Grand potential of free fermions on the bilayer honeycomb lattice at T = 1

The infinite bilayer honeycomb lattice has sites A, B, C and D in each cell (r₁,r₂). The bonds are A–B, A–C, A–C(−1,0), A–C(0,−1), B–D, B–D(−1,0), B–D(0,−1), C–D and their translates, where a bare letter means cell 0. Spinless fermions hop with the one-particle matrix h, whose elements are −1 on every bond, with site energies 1 on A and −1 on B, C, D measured from the chemical potential. With Boltzmann's constant 1, bound W = −1/4 − T ln 2 − Ω, where Ω is the grand potential per site.

Bounds are rounded outwards (lower ones down, upper ones up), and the gaps between them come from the printed numbers.

Over h's eigenvalues ε, Ω = ⟨ε⟩/2 − T⟨ln 2cosh(ε/2T)⟩. So W is the mean of g(x) = ln cosh((1/2)√x) over the spectrum of x = h². As a sum of T ln(1 + x/ν²) over Matsubara frequencies ν, g has derivatives of alternating sign. The largest absolute row sum of h is 5, so x ≤ 25.

Summing the squares in a row of hᵏ gives the diagonal of h²ᵏ.
At A, h²: 5×1² = 5; h⁴: 5² + 3×2² + 6×1² = 43; h⁶: 11² + 3×9² + 5² + 6×3² + 6×2² + 12×1² = 479; h⁸: 43² + 3×28² + 6×16² + 12² + 3×8² + 15×4² + 6×2² + 6×1² = 6343.
At B, h²: 5×1² = 5; h⁴: 5² + 6×2² + 6×1² = 55; h⁶: 5×11² + 3×4² + 12×3² + 3×2² + 6×1² = 779; h⁸: 55² + 6×32² + 6×20² + 12² + 6×8² + 18×4² + 6×2² + 6×1² = 12415.
At C, h²: 5×1² = 5; h⁴: 5² + 4×2² + 6×1² = 47; h⁶: 13² + 3×9² + 7² + 3×4² + 6×3² + 3×2² + 12×1² = 587; h⁸: 47² + 4×32² + 6×16² + 9×8² + 9×4² + 6×2² + 6×1² = 8591.
At D, h²: 5×1² = 5; h⁴: 5² + 7×2² + 6×1² = 59; h⁶: 2×13² + 3×11² + 12×3² + 6×2² + 6×1² = 839; h⁸: 59² + 4×32² + 3×28² + 6×20² + 12×8² + 12×4² + 6×2² + 6×1² = 13319.

For k = 0, 1, …, the moments mₖ = ⟨xᵏ⟩ begin 1, 5, 51, 671, 10167, 168155, 2945829, 53677097. The means of (25 − x)xᵏ begin 20, 74, 604, 6608, 86020, 1258046.

A Gauss, Radau or Lobatto rule replaces the spectrum by a few weighted nodes with the same moments up to order K, fixing none, one or both ends of x's range as nodes. The others are the roots of a polynomial that is orthogonal under the weight which vanishes at those ends. The rule integrates a Hermite interpolant of g, whose remainder has one sign, so rules with a node at 0 give lower bounds and the others upper bounds.
K = 1: Lobatto gives (4/5) g(0) + (1/5) g(25), so W ≥ 0.362.
   Gauss gives g(5), so W ≤ 0.527.
K = 2: Radau gives (26/51) g(0) + (25/51) g(51/5), so W ≥ 0.462.
   Radau gives (200/213) g(37/10) + (13/213) g(25) ≈ 0.380 + 0.111, so W ≤ 0.491.
K = 3: Lobatto gives 0.43735 g(0) + 0.53844 g(302/37) + 0.024205 g(25) ≈ 0 + 0.4260 + 0.0439, so W ≥ 0.4699.
   Gauss, from the roots of x² − 16x + 29, gives 0.7535 g(8 − √35) + 0.24645 g(8 + √35) ≈ 0.1813 + 0.2947, so W ≤ 0.4760.
K = 4: Radau, from the roots of 29x² − 639x + 2626, gives (35/101) g(0) + 0.524794 g(5.465) + 0.128671 g(16.5695) ≈ 0 + 0.29802 + 0.17487, so W ≥ 0.4728.
   Radau, from the roots of 127x² − 1682x + 2388, gives 0.6774 g(1.617) + 0.31119 g(11.63) + 0.011457 g(25) ≈ 0.1286 + 0.3250 + 0.0208, so W ≤ 0.4744.
K = 5: Lobatto, from the roots of 5174x² − 98927x + 345434, gives 0.3142 g(0) + 0.5055893 g(4.597110) + 0.1746778 g(14.52291) + 0.00555681 g(25) ≈ 0 + 0.2475869 + 0.2155850 + 0.0100777, so W ≥ 0.47324.
   Gauss, from the roots of 455x³ − 12471x² + 80326x − 70914, gives 0.55643 g(1.0463) + 0.36530 g(8.2025) + 0.078272 g(18.160) ≈ 0.06981 + 0.29017 + 0.11362, so W ≤ 0.47360.
K = 6: Radau, from the roots of 307294x³ − 10132499x² + 91927571x − 202731478, gives 0.2647 g(0) + 0.441154 g(3.26239) + 0.2412720 g(10.55879) + 0.0529051 g(19.1521) ≈ 0 + 0.1597226 + 0.2339446 + 0.0797545, so W ≥ 0.473421.
   Radau, from the roots of 2713178x³ − 66876563x² + 379809602x − 282057336, gives 0.51328 g(0.87169) + 0.377111 g(7.18994) + 0.1068776 g(16.58716) + 0.002735 g(25) ≈ 0.054007 + 0.269175 + 0.145365 + 0.004960, so W ≤ 0.473507.

Gaps are relative to the last row's midpoint, W ≈ 0.473, and K = 9 is skipped.
K | W ≥ | W ≤ | gap/W
6 | 0.473421 | 0.473507 | 0.018%
7 | 0.473441 | 0.473462 | 0.0044%
8 | 0.4734513 | 0.4734567 | 0.0011%
10 | 0.47345310 | 0.47345347 | 7.8×10⁻⁵%
These rules and 20 exact moments took 0.1 s. The high-temperature series begins 5/8 − 17/64 + 671/2880 − 57613/215040 ≈ 0.3244. At K = 8, knowing only x ≤ 50 gives W ≤ 0.4734590, and having no ceiling W ≤ 0.4734619, which multiply the gap by 1.4 and 2.0.

Now reverse the hopping's sign on the bond B–D and its translates.
At A, h²: 5×1² = 5; h⁴: 5² + 2×2² + 6×1² = 39; h⁶: 3×9² + 7² + 5² + 2×3² + 5×2² + 16×1² = 371.
At B, h²: 5×1² = 5; h⁴: 5² + 5×2² + 6×1² = 51; h⁶: 3×11² + 2×9² + 2×4² + 8×3² + 4×2² + 10×1² = 655.
At C, h²: 5×1² = 5; h⁴: 5² + 3×2² + 6×1² = 43; h⁶: 11² + 2×9² + 2×7² + 2×4² + 2×3² + 4×2² + 16×1² = 463.
At D, h²: 5×1² = 5; h⁴: 5² + 6×2² + 6×1² = 55; h⁶: 13² + 3×11² + 9² + 8×3² + 5×2² + 10×1² = 715.
The moments become 1, 5, 47, 551, 7247, 102315, …, first differing at m₂. With the same K for both models, it takes K = 3 to prove that this lowers Ω, by W ≥ 0.4763 against the old bound, W ≤ 0.4760.